Anisotropic two-photon Rabi model with a Stark term: lowest level of a sector

A doublet (σz = ±1, σ₊ = σ₋† = |↑⟩⟨↓|) couples to an untruncated oscillator a. In units of a's quantum,
H = a†a + 2.5σz + 0.5σz a†a + 0.2(a²σ₊ + a†²σ₋) + 0.4(a†²σ₊ + a²σ₋).
Enclose the lowest energy E among the states that H connects to |0,↓⟩ (no quanta).

Bounds are rounded outwards (lower ones down, upper ones up). Gaps, misses and percentage errors come from the printed numbers.

a²σ₊ annihilates |0,↓⟩, and a†²σ₊ and a†²σ₋ alternately generate |0,↓⟩, |2,↑⟩, |4,↓⟩, |6,↑⟩, |8,↓⟩, …. In this chain d(n) = ⟨n|H|n⟩ and β(n) = ⟨n−1|H|n⟩², counting sites from 0.
|4j,↓⟩: d(2j) = 4j − 2.5 − 0.5(4j) = 2j − 2.5, β(2j) = 0.04(4j)(4j−1).
|4j+2,↑⟩: d(2j+1) = (4j+2) + 2.5 + 0.5(4j+2) = 6j + 5.5, β(2j+1) = 0.16(4j+2)(4j+1).
Thus d = −2.5, 5.5, −0.5, 11.5, 1.5, 17.5, 3.5, 23.5, … and β = 0, 0.32, 0.48, 4.8, 2.24, 14.4, 5.28, 29.12, ….

For any weight q > 0, a link can lower the energy by at most qψ(n)² + (β/q)ψ(n−1)², by a completed square. So H ≥ diag R, with R(n) = d(n) − q(n) − β(n+1)/q(n+1) and q(0) = 0. The weights q(2j) = 0.2(4j) and q(2j+1) = 1.25(4j+2) give
R(2j) = 2j − 2.5 − 0.2(4j) − 0.128(4j+1) = 0.688j − 2.628,
R(2j+1) = 6j + 5.5 − 1.25(4j+2) − 0.2(4j+3) = 0.2j + 2.4.
So R = −2.628, 2.4, −1.94, 2.6, −1.252, … and E ≥ R(0) = −2.628.

Now keep sites 0 to 3 exact. For the tail, q(2j) = 0.32(4j) and q(2j+1) = 1.25(4j+2) give
R(2j) = 2j − 2.5 − 0.32(4j) − 0.128(4j+1) = 0.208j − 2.628,
R(2j+1) = 6j + 5.5 − 1.25(4j+2) − 0.125(4j+3) = 0.5j + 2.625.
Beyond site 3, R(n) ≥ R(4) = −2.212 ≥ x = −2.5414, so there the pivots of H − x, eliminated inwards by p(n) = d(n) − x − β(n+1)/p(n+1), are at least q(n). From q(4) = 2.56, rounding down:
p(3): 14.0414 − 2.24/2.56 → 13.1664
p(2): 2.0414 − 4.8/13.1664 → 1.6768
p(1): 8.0414 − 0.48/1.6768 → 7.7551
p(0): 0.0414 − 0.32/7.7551 → 0.0001
All are positive, so E ≥ −2.5414. The state ψ = (200, −15, 6, −1) has Σψ² = 40262 and Σdψ² = −100000 + 1237.5 − 18 + 11.5 = −98769, and the links subtract 2(3000√0.32 + 90√0.48 + 6√4.8) ≥ 3545.1, so ⟨H⟩ ≤ (−98769 − 3545.1)/40262 ≤ −2.5412.

The coupling lowers the level by S = d(0) − E ≈ 0.0413. Each row is a separate certificate, whose pivots keep more digits than the worked ones.
last site kept | lower (pivots) | upper (chain cut there) | gap/S | time
1 | −2.5418 | −2.5398 | 0.048 | 3 ms
2 | −2.54157 | −2.54099 | 0.014 | 4 ms
3 | −2.541264 | −2.541243 | 5.1e-4 | 3 ms
4 | −2.5412614 | −2.5412559 | 1.3e-4 | 4 ms
5 | −2.54125911 | −2.54125884 | 6.5e-6 | 3 ms
6 | −2.541259073 | −2.541259005 | 1.6e-6 | 4 ms

The bound −2.628 misses by 210% of S, of which 32% is ⟨R⟩ − R(0) and 68% the dropped squares. Uncertified, ⟨a†a⟩ ≈ 0.0143 and ⟨σz⟩ ≈ −0.989.

Second-order perturbation theory about site 0 gives −2.5 − 0.32/8 ≈ −2.5400, which is too high by 3.0% of S. Fourth order adds (0.32/8²)(0.32/8 − 0.48/2) ≈ −0.0010, and the sum, −2.5410, is too high by 0.63% of S. Without the odd links (rotating-wave approximation) the lowest level is the unpaired |0,↓⟩, at −2.5, which is too high by 100% of S.